Temple's inequality by Wick ordering in three dimensions

(a) A particle in three dimensions has H = −∇² + V with V = x⁴/5 + x²y²/10 + x²z²/4 + y⁴ − 2y²z² + z⁴ + x² + 4z² (ħ²/2m = 1). E₀ is its lowest energy. Enclose E₀ from the mean and variance of H in a Gaussian.
(b) As in (a), with V = x⁴ + x²y²/10 + x²z²/4 + y⁴ − 2y²z² + z⁴ + x² + 4z².
(c) As in (a), with V = 2x⁴ + x²y²/10 + x²z²/4 + y⁴ − 2y²z² + z⁴ + x² + 4z².

Bounds are rounded outwards (lower ones down, upper ones up), and energy variances are rounded up. Gaps and percentages come from the rounded numbers as printed.

(a) The ground state is unchanged by every reversal of coordinates that keeps V; let E₁ be the next such level. With V₀ = 16x²/9 + 16y²/9 + 16z²/9,
  V − V₀ = (1/5)(x² + y²/4 − z²/4 − 35/18)² + (79/80)(y² − z² − 190/237)² + 7x²z²/20 + 4z²/9 − 8900/6399
V₀'s first such excited state is the one that grows as x² times its Gaussian, at 4/3 + 4/3 + 4/3 + 8/3 + 8/3 = 28/3, so E₁ ≥ 28/3 − 8900/6399 > 79/10 = ρ. If E₁ ≥ ρ, then (H − E₀)(H − ρ) ≥ 0, so a state of mean energy η < ρ and variance σ² gives Temple's bounds η − σ²/(ρ − η) ≤ E₀ ≤ η.

If a Gaussian φ² gives x the variance α, the Wick powers :x²: = x² − α, :x³: = x³ − 3αx and :x⁴: = x⁴ − 6αx² + 3α² are orthogonal, with ⟨(:xⁿ:)²⟩ = n!αⁿ. Mixed powers are their products. In them, the constant term of Hφ/φ is η and the rest gives σ².

Take φ = e^(−x²/2 − y² − z²), with variances (1/2, 1/4, 1/4). Then
  Hφ/φ = x⁴/5 + x²y²/10 + x²z²/4 + y⁴ − 2y²z² + z⁴ − 4y² + 5
    = (1/5):x⁴: + (1/10):x²y²: + (1/4):x²z²: + :y⁴: − 2:y²z²: + :z⁴: + (11/16):x²: − (59/20):y²: + (9/8):z²: + 711/160
  σ² = (1/5)²(3/2) + (1/10)²(1/16) + (1/4)²(1/16) + (3/32) + 2²(1/64) + (3/32) + (11/16)²(1/2) + (59/20)²(1/8) + (9/8)²(1/8) ≤ 1.8
with 60% of that from :y²:. So η = 711/160 and E₀ ≥ 711/160 − 1.8/(79/10 − 711/160) > 3.922.

Take φ = e^(−5x²/8 − 3y²/4 − 9z²/8), with variances (2/5, 1/3, 2/9). Then
  Hφ/φ = x⁴/5 + x²y²/10 + x²z²/4 + y⁴ − 2y²z² + z⁴ − 9x²/16 − 9y²/4 − 17z²/16 + 5
    = (1/5):x⁴: + (1/10):x²y²: + (1/4):x²z²: + :y⁴: − 2:y²z²: + :z⁴: + (23/3600):x²: − (589/900):y²: − (71/240):z²: + 9571/2250
  σ² = (1/5)²(384/625) + (1/10)²(16/225) + (1/4)²(64/2025) + (8/27) + 2²(16/729) + (128/2187) + (23/3600)²(8/25) + (589/900)²(2/9) + (71/240)²(8/81) ≤ 0.574
with 52% of that from :y⁴:. So η = 9571/2250 and E₀ ≥ 9571/2250 − 0.574/(79/10 − 9571/2250) > 4.096.

So 4.096 ≤ E₀ ≤ 4.254, a gap of 3.8% of the zero-point energy. Numerically (uncertified) E₀ ≈ 4.1979. On the same scale the lower bounds 3.922 and 4.096 miss it by 6.6% and 2.4%, and the upper bounds 4.444 and 4.254 by 5.9% and 1.3%.

(b) With V₀ = 16x²/9 + 16y²/9 + 16z²/9,
  V − V₀ = (x² + y²/20 − z²/20 − 149/360)² + (399/400)(y² − z² − 47/54)² + 7x²z²/20 + x²/20 + 4z²/9 − 901/972
V₀'s first such excited state is the one that grows as x² times its Gaussian, at 4/3 + 4/3 + 4/3 + 8/3 + 8/3 = 28/3, so E₁ ≥ 28/3 − 901/972 > 42/5 = ρ.

Take φ = e^(−x² − y² − z²), with variances (1/4, 1/4, 1/4). Then
  Hφ/φ = x⁴ + x²y²/10 + x²z²/4 + y⁴ − 2y²z² + z⁴ − 3x² − 4y² + 6
    = :x⁴: + (1/10):x²y²: + (1/4):x²z²: + :y⁴: − 2:y²z²: + :z⁴: − (113/80):x²: − (119/40):y²: + (17/16):z²: + 1507/320
  σ² = (3/32) + (1/10)²(1/64) + (1/4)²(1/64) + (3/32) + 2²(1/64) + (3/32) + (113/80)²(1/8) + (119/40)²(1/8) + (17/16)²(1/8) ≤ 1.85
with 60% of that from :y²:. So η = 1507/320 and E₀ ≥ 1507/320 − 1.85/(42/5 − 1507/320) > 4.208.

Take φ = e^(−7x²/8 − 3y²/4 − 9z²/8), with variances (2/7, 1/3, 2/9). Then
  Hφ/φ = x⁴ + x²y²/10 + x²z²/4 + y⁴ − 2y²z² + z⁴ − 33x²/16 − 9y²/4 − 17z²/16 + 11/2
    = :x⁴: + (1/10):x²y²: + (1/4):x²z²: + :y⁴: − 2:y²z²: + :z⁴: − (1307/5040):x²: − (839/1260):y²: − (109/336):z²: + 13313/2940
  σ² = (384/2401) + (1/10)²(16/441) + (1/4)²(64/3969) + (8/27) + 2²(16/729) + (128/2187) + (1307/5040)²(8/49) + (839/1260)²(2/9) + (109/336)²(8/81) ≤ 0.724
with 41% of that from :y⁴:. So η = 13313/2940 and E₀ ≥ 13313/2940 − 0.724/(42/5 − 13313/2940) > 4.341.

So 4.341 ≤ E₀ ≤ 4.529, a gap of 4.2% of the zero-point energy. Numerically (uncertified) E₀ ≈ 4.4619. On the same scale the lower bounds 4.208 and 4.341 miss it by 5.7% and 2.7%, and the upper bounds 4.710 and 4.529 by 5.6% and 1.5%.

(c) With V₀ = 25x²/9 + 16y²/9 + 16z²/9,
  V − V₀ = 2(x² + y²/40 − z²/40 − 4/9)² + (799/800)(y² − z² − 2080/2397)² + 7x²z²/20 + 4z²/9 − 74240/64719
V₀'s first such excited state is the one that grows as y² times its Gaussian, at 5/3 + 4/3 + 4/3 + 8/3 + 8/3 = 29/3, so E₁ ≥ 29/3 − 74240/64719 > 17/2 = ρ.

Take φ = e^(−x² − y² − z²), with variances (1/4, 1/4, 1/4). Then
  Hφ/φ = 2x⁴ + x²y²/10 + x²z²/4 + y⁴ − 2y²z² + z⁴ − 3x² − 4y² + 6
    = 2:x⁴: + (1/10):x²y²: + (1/4):x²z²: + :y⁴: − 2:y²z²: + :z⁴: + (7/80):x²: − (119/40):y²: + (17/16):z²: + 1567/320
  σ² = 2²(3/32) + (1/10)²(1/64) + (1/4)²(1/64) + (3/32) + 2²(1/64) + (3/32) + (7/80)²(1/8) + (119/40)²(1/8) + (17/16)²(1/8) ≤ 1.88
with 59% of that from :y²:. So η = 1567/320 and E₀ ≥ 1567/320 − 1.88/(17/2 − 1567/320) > 4.375.

Take φ = e^(−x² − 3y²/4 − 9z²/8), with variances (1/4, 1/3, 2/9). Then
  Hφ/φ = 2x⁴ + x²y²/10 + x²z²/4 + y⁴ − 2y²z² + z⁴ − 3x² − 9y²/4 − 17z²/16 + 23/4
    = 2:x⁴: + (1/10):x²y²: + (1/4):x²z²: + :y⁴: − 2:y²z²: + :z⁴: + (4/45):x²: − (241/360):y²: − (1/3):z²: + 427/90
  σ² = 2²(3/32) + (1/10)²(1/36) + (1/4)²(1/81) + (8/27) + 2²(16/729) + (128/2187) + (4/45)²(1/8) + (241/360)²(2/9) + (1/3)²(8/81) ≤ 0.931
with 40% of that from :x⁴:. So η = 427/90 and E₀ ≥ 427/90 − 0.931/(17/2 − 427/90) > 4.496.

So 4.496 ≤ E₀ ≤ 4.745, a gap of 5.3% of the zero-point energy. Numerically (uncertified) E₀ ≈ 4.6724. On the same scale the lower bounds 4.375 and 4.496 miss it by 6.4% and 3.8%, and the upper bounds 4.897 and 4.745 by 4.8% and 1.6%.